Completing the square for H₉⁸⁺ as a centred tetrahedron with a larger concentric inverted tetrahedron

Nucleus 1 (charge 1) is at the origin; nuclei 2–5 (charge 1) are 0.96 from the origin along (1,1,1), (1,−1,−1), (−1,1,−1) and (−1,−1,1); nuclei 6–9 (charge 1) are 1.44 from the origin along (−1,−1,−1), (−1,1,1), (1,−1,1) and (1,1,−1). They are held fixed. An electron in ℝ³, at distances r₁, …, r₉ from them, has H = −½Δ − 1/r₁ − … − 1/r₉ in atomic units. We bound its ground energy E from below by an inequality that holds point by point.

Bounds are rounded outwards (lower ones down, upper ones up). Gaps, and the percentages of them closed, come from the printed numbers.

For any real vector field F, ‖∇ψ + Fψ‖² ≥ 0 shows that E is at least the infimum of W = V + ½div F − ½|F|², V being H's potential. With unit vectors uᵢ pointing away from the nuclei, div uᵢ = 2/rᵢ. So F = u₁ + u₂ + u₃ + u₄ + u₅ + u₆ + u₇ + u₈ + u₉ cancels V exactly, but reaches |F| = 9 far away and proves only E ≥ −40.5.

The point group Td makes the sites within {2–5} and {6–9} equivalent. The distances are
site | to 1 | to 2–5 | to 6–9
1 | – | 0.96 (×4) | 1.44 (×4)
2 | 0.96 | 1.57 (×3) | 1.44 (×3), 2.4
6 | 1.44 | 1.44 (×3), 2.4 | 2.35 (×3)

Keep those cusps but let F = Σ fᵢuᵢ weaken with tᵢ = rᵢ/(rᵢ + 1.2). Then V + ½div F = Σ [(fᵢ − Zᵢ)/rᵢ + ½uᵢ·∇fᵢ], Zᵢ being the charges. Tuning the coefficients, and then searching among round ones nearby, gives
f₁ = 1 − 0.8t₁ + 0.4t₁(t₂+t₃+t₄+t₅) + 0.1t₁(t₆+t₇+t₈+t₉),
f₂ = 1 − 2.3t₂ − 0.3t₂² + 0.8t₂(t₃+t₄+t₅) + 0.7t₂t₆ + 0.2t₂(t₇+t₈+t₉),
f₆ = 1 − 1.7t₆ − 1.8t₆² − 0.5t₆t₁ + 1.2t₆t₂ − 0.6t₆(t₃+t₄+t₅) + 0.6t₆(t₇+t₈+t₉),
and the others by symmetry. Far away every t is 1, so Σ fᵢ = 2.2 + 4×2.1 + 4×(−1.8) = 3.4 and W = −5.78. At some nearer points, in floating point, with W from the two rounded columns before it:
point | all tᵢ | all fᵢ | V + ½div F | ½F² | W
midway 1–2 | 0.29 0.29 0.50 0.50 0.50 0.62 0.53 0.53 0.53 | 1.04 0.88 0.64 0.64 0.64 −0.57 −0.04 −0.04 −0.04 | −6.399 | 0.376 | −6.775
midway 1–6 | 0.38 0.58 0.45 0.45 0.45 0.38 0.60 0.60 0.60 | 1.07 0.55 0.77 0.77 0.77 0.40 −0.43 −0.43 −0.43 | −5.917 | 0.853 | −6.770
midway 2–7 | 0.45 0.38 0.61 0.52 0.52 0.65 0.38 0.60 0.60 | 1.11 0.88 0.56 0.74 0.74 −0.77 0.40 −0.39 −0.39 | −5.256 | 1.458 | −6.714
midway 2–3 | 0.32 0.40 0.40 0.53 0.53 0.60 0.60 0.50 0.50 | 1.05 0.80 0.80 0.62 0.62 −0.43 −0.43 0.05 0.05 | −6.135 | 0.960 | −7.095
midway 6–7 | 0.41 0.57 0.57 0.41 0.41 0.49 0.49 0.63 0.63 | 1.09 0.62 0.62 0.83 0.83 0.06 0.06 −0.58 −0.58 | −5.515 | 1.584 | −7.099
At a nucleus W stays finite, but can depend on the direction of approach: −6.84 at 1, −6.55 ± 0.50 at 2 and −6.19 ± 0.79 at 6. The lowest value that a search finds is −7.102, at the distances 1.1, 0.19, 1.7, 1.7, 1.7, 2.6, 1.5, 1.5, 1.5 from the nuclei. Points prove nothing between them, so interval arithmetic covers space, up to symmetry, with about 30000 boxes, and proves W ≥ −7.11 in all of them and beyond. Hence E ≥ −7.11.

W is concave in the coefficients, so tuning them is a convex problem. The proved floors below come from unrounded coefficients, tuned with a penalty on their size and a margin far away to spare boxes; the last column is the optimum without those, on sample points and uncertified. If ten million boxes give no proof, the penalty is raised, and the table counts only the last try. Gaps are measured from the top of −6.8852 ≤ E ≤ −6.8841, which 20 Sturmian shells give in 2.0 s.
terms in fᵢ | coefficients | E ≥ | gap/(−E) | boxes | time | optimum
tᵢ | 3 | −8.7 | 26% | 2000 | 0.3 s | −8.66
up to tᵢ² | 6 | −7.75 | 13% | 200000 | 0.5 s | −7.70
up to tᵢ⁴ | 12 | −7.31 | 6.2% | 50000 | 0.5 s | −7.19
up to tᵢ², tᵢtⱼ | 16 | −6.99 | 1.5% | 800000 | 6.7 s | −6.91
up to tᵢ³, tᵢtⱼ | 19 | −6.99 | 1.5% | 40000 | 1.8 s | −6.90
up to tᵢ⁴, tᵢtⱼ, tᵢ²tⱼ, tᵢtⱼ² | 42 | −6.903 | 0.27% | 6000000 | 45 s | −6.887
Row 5's own tuning proved only −7.08, so it shows the floor of an earlier field in its family.

From the optimum −7.70, two more powers of tᵢ close 63% of the gap, and the products tᵢtⱼ instead close 97%. Leaving out one product and its symmetric partners lowers the optimum −6.91 to −6.92 for t₁t₂ (0.96 apart), −6.92 for t₁t₆ (1.44 apart), −6.92 for t₂t₃ (1.57 apart), −6.92 for t₂t₆ (2.4 apart) and −6.92 for t₂t₇ (1.44 apart), but widens the fourth row's optimal gap by under a fifth for t₆t₇ (2.35 apart).